Density-matrix conditions for a 2×4 ladder in the Hubbard model

The eight sites have one orbital each, and the 10 bonds are 1–2–3–4, 5–6–7–8, 1–5, 2–6, 3–7 and 4–8. The Hamiltonian is H = −t Σ hᵢⱼ + U Σ nᵢ↑nᵢ↓, where hᵢⱼ = Σσ (c†ᵢσ cⱼσ + h.c.) hops along a bond. Here t = 1 and U = 4, so energies are in units of t.

We bound E₀, the lowest energy of this finite lattice model with six electrons and any spin, by minimizing ⟨H⟩ under conditions that every two-electron density matrix obeys. The dual solutions are verified in interval arithmetic.

Bounds are rounded outwards (lower ones down, upper ones up). Gaps, gains and their percentages come from the printed numbers, and those marked ≤ are rounded up.

The one-electron levels are ±2.618, ±1.618, ±0.618 and ±0.382, so six free electrons close a shell below a gap of 0.236. The best determinant found, which breaks spin symmetry with |n↑ − n↓| up to 0.64, gives E₀ ≤ −5.939 and a Lanczos vector of spin 0 over 3136 determinants gives E₀ ≤ −6.841, a correlation energy of 0.902.

Averaged over spin rotations and the four permutations of the sites that preserve H, the one- and two-electron density matrices have 316 distinct entries, which fix ⟨H⟩ and are tied by ⟨Σnᵢ⟩ = 6 and ⟨c†c(Σnᵢ − 6)⟩ = 0. Condition D asks for ⟨A†A⟩ ≥ 0 for every combination A of products cc, which gives blocks of 36 singlet and 28 triplet pairs. Alone, it lets all 15 electron pairs take the ground state of two electrons with the one-body terms divided by 5. That energy is at least −0.9313 for a singlet and −0.8473 for a triplet, so E₀ ≥ 15×(−0.9313) = −13.9695. This puts 5.27 electrons in one orbital.

Q does the same for c†c†, and G for c†c less a constant, with 64 charge and 64 spin operators. T1 and T2 ask for ⟨A†A + AA†⟩ ≥ 0 with A made of ccc or of c†cc, in which three-electron terms cancel; T2 has 512 spin-½ and 224 spin-3/2 operators. Symmetry splits the blocks further.

conditions | largest block | seconds | E₀ ≥ | gap/correlation energy
DQ | 12 | 0.2 | −8.263 | 158%
DG | 16 | 0.3 | −7.383 | 60%
DQG | 16 | 0.3 | −7.315 | 53%
DQG + T1 | 42 | 0.8 | −7.132 | 32%
DQG + T2 terms within a bond | 17 | 0.3 | −7.315 | 53%
DQG + T2 terms on any two sites | 44 | 0.6 | −7.242 | 44%
DQG + T1 + T2 | 128 | 7.3 | −6.980 | 15%

The optima found violate the missing conditions by these lowest eigenvalues, for A with a unit vector of coefficients over distinct products of spin orbitals.

optimum | Q (singlet, triplet) | G (charge, spin) | T1 (spin ½, 3/2) | T2 (spin ½, 3/2)
D | −1.8, −1.8 | −2.5, −11 | −1.9, −1.9 | −11, −11
DQ | imposed | −0.23, −0.27 | −0.097, −0.043 | −0.31, −0.32
DG | −0.079, ≥ 0 | imposed | −0.10, −0.023 | −0.14, −0.035
DQG | imposed | imposed | −0.037, −0.016 | −0.064, −0.037
DQG + T1 | imposed | imposed | imposed | −0.025, −0.022

A most violated T2 operator at the DQG optimum has 1%, 60% and 39% of its weight on one, two and three sites. Of the 0.335 that T1 and T2 gain together, T1 alone brings 55% and T2 within bonds 0%. Taking one block out of DQG lowers its unrounded bound by 0.686 for D's singlets, 0.322 for G's spin block, 0.068 for Q's singlets, 0.050 for G's charge block and 0.019 for D's triplets, and by under 0.001 for Q's triplets. Some of the uncertified optimal moments compare with the symmetry-averaged trial state's as follows.

moment | DQ | DQG | all five | trial state
⟨n₁⟩ | 0.738 | 0.751 | 0.753 | 0.754
⟨n₂⟩ | 0.762 | 0.749 | 0.747 | 0.746
⟨n₁↑n₁↓⟩ | 0.011 | 0.028 | 0.038 | 0.044
⟨n₂↑n₂↓⟩ | 0.015 | 0.036 | 0.051 | 0.059
⟨h₁₂⟩ | 1.028 | 0.902 | 0.962 | 1.043
⟨h₁₅⟩ | 0.905 | 0.906 | 0.843 | 0.796
⟨h₂₃⟩ | 0.892 | 0.861 | 0.895 | 0.909
⟨h₂₆⟩ | 0.494 | 0.599 | 0.537 | 0.456
⟨S₁·S₂⟩ | −0.349 | −0.187 | −0.208 | −0.248
⟨S₁·S₅⟩ | −0.261 | −0.189 | −0.165 | −0.159
⟨S₂·S₃⟩ | −0.217 | −0.116 | −0.118 | −0.111
⟨S₂·S₆⟩ | −0.090 | −0.075 | −0.054 | −0.054
natural occupation 2 | 1.914 | 1.798 | 1.797 | 1.812
natural occupation 3 | 1.353 | 1.183 | 1.330 | 1.509
natural occupation 4 | 0.485 | 0.695 | 0.585 | 0.464
natural occupation 5 | 0.086 | 0.143 | 0.128 | 0.109

As the electron number N varies, the first three rungs give these lower bounds.

N | best determinant | trial spin | E₀ ≤ | DQ | DG | DQG | last gap/correlation energy
2 | −4.66363 | 0 | −4.89703 | −4.89704 | −4.89704 | −4.89704 | ≤0.01%
3 | −5.900 | 1/2 | −6.244 | −6.447 | −6.291 | −6.276 | 9.3%
4 | −6.497 | 0 | −7.274 | −7.767 | −7.332 | −7.320 | 5.9%
5 | −6.253 | 1/2 | −7.168 | −8.199 | −7.519 | −7.485 | 35%
6 | −5.939 | 0 | −6.841 | −8.263 | −7.383 | −7.315 | 53%
7 | −4.951 | 1/2 | −5.972 | −7.903 | −6.779 | −6.669 | 68%
8 | −4.297 | 0 | −5.012 | −6.857 | −5.442 | −5.392 | 53%